Frustrating spins 1/2 on a fan of 6 triangles

All 8 sites have spin s = 1/2. H = Σ J Sᵢ·Sⱼ over 13 bonds:
J = 2 on 1–2, 2–8, 3–4, 4–5, 4–8, 6–7, 6–8
J = 1 on 2–3, 5–6
J = x on 1–8, 3–8, 5–8, 7–8
As x rises from 0, bound the first point x* at which the ground state's total spin changes.

Bounds are rounded outwards (lower ones down, upper ones up), and the intercepts and slopes of the states' lines are rounded up. Percentages come from the printed bounds.

Write H = A + xB. For x ≤ 0, Lieb–Mattis applies to the sublattices {1,3,5,7,8} and {2,4,6}, of spins 5×1/2 = 5/2 and 3×1/2 = 3/2, so S = 1. Let E be the lowest energy with S = 1, and F that of the other 4 sectors. Certified diagonalization (<0.1 s) gives, at x = 0:
S | multiplets | energy ≥ | slope ⟨B⟩ ≤
0 | 14 | −5.656 | 0.360
1 | 28 | −6.552 | 0.873
2 | 20 | −4.112 | 0.777
3 | 7 | −0.930 | 0.534
4 | 1 | 3.999 | 1.001

Split B into solvable pieces, with S(…) summing spins:
  S₈·S(1,3,5,7) ≥ −(1/2)×(2 + 1) = −1.5
So B ≥ −1.5. By Weyl, F ≥ −5.656 − 1.5x while E's state at x = 0 gives E ≤ −6.551 + 0.873x, so x* ≥ 0.895/2.373 ≥ 0.377.

E and F are concave, so they lie above their chords and below their states' lines ⟨A⟩ + x⟨B⟩. The spin holds while one of E's lines is under F's chords, and has changed once one of F's lines is under E's chords. A coarse scan first finds the spin changed at x = 1.5, so start there.
x = 1.5: E ≥ −5.407 with line −5.929 + 0.349x, and F ≥ −6.064 (S = 0) with line −4.419 − 1.096x.
  −6.551 + 0.873x minus F's chord is −0.895 at 0 and 0.8225 at 1.5, so x* ≥ 1.5×0.895/1.7175 ≥ 0.78.
  −4.419 − 1.096x minus E's chord is 2.133 at 0 and −0.656 at 1.5, so x* ≤ 1.5×2.133/2.789 ≤ 1.15.
x = 1: E ≥ −5.718 with line −6.48 + 0.763x, and F ≥ −5.616 (S = 0) with line −5.008 − 0.607x.
  [0, 1] is safe: at worst, at 1, −5.717 < −5.616.
  −6.48 + 0.763x minus F's chord is −0.101 at 1 and 0.7285 at 1.5, so x* ≥ 1 + 0.5×0.101/0.8295 ≥ 1.060.
  −5.008 − 0.607x minus E's chord is 0.103 at 1 and −0.5115 at 1.5, so x* ≤ 1 + 0.5×0.103/0.6145 ≤ 1.084.
x = 1.1: E ≥ −5.6428 with line −6.4458 + 0.7301x, and F ≥ −5.6834 (S = 0) with line −4.8593 − 0.749x.
  −6.4458 + 0.7301x minus F's chord is −0.0997 at 1 and 0.04071 at 1.1, so x* ≥ 1 + 0.1×0.0997/0.14041 ≥ 1.0710.
  −4.8593 − 0.749x minus E's chord is 0.1097 at 1 and −0.0404 at 1.1, so x* ≤ 1 + 0.1×0.1097/0.1501 ≤ 1.0731.

So 1.0710 ≤ x* ≤ 1.0731. The width is 0.20% of the lower end, and Weyl's bound reached 35% of that end. To first order in x, S = 0 would cross at (−5.656 + 6.552)/(0.873 − 0.36) ≈ 1.75. Classical spins start to cant near 0.912. Further diagonalization finds a ground state with S = 0 at x = 1.08, 1.5, 2, 3, 5 and 10.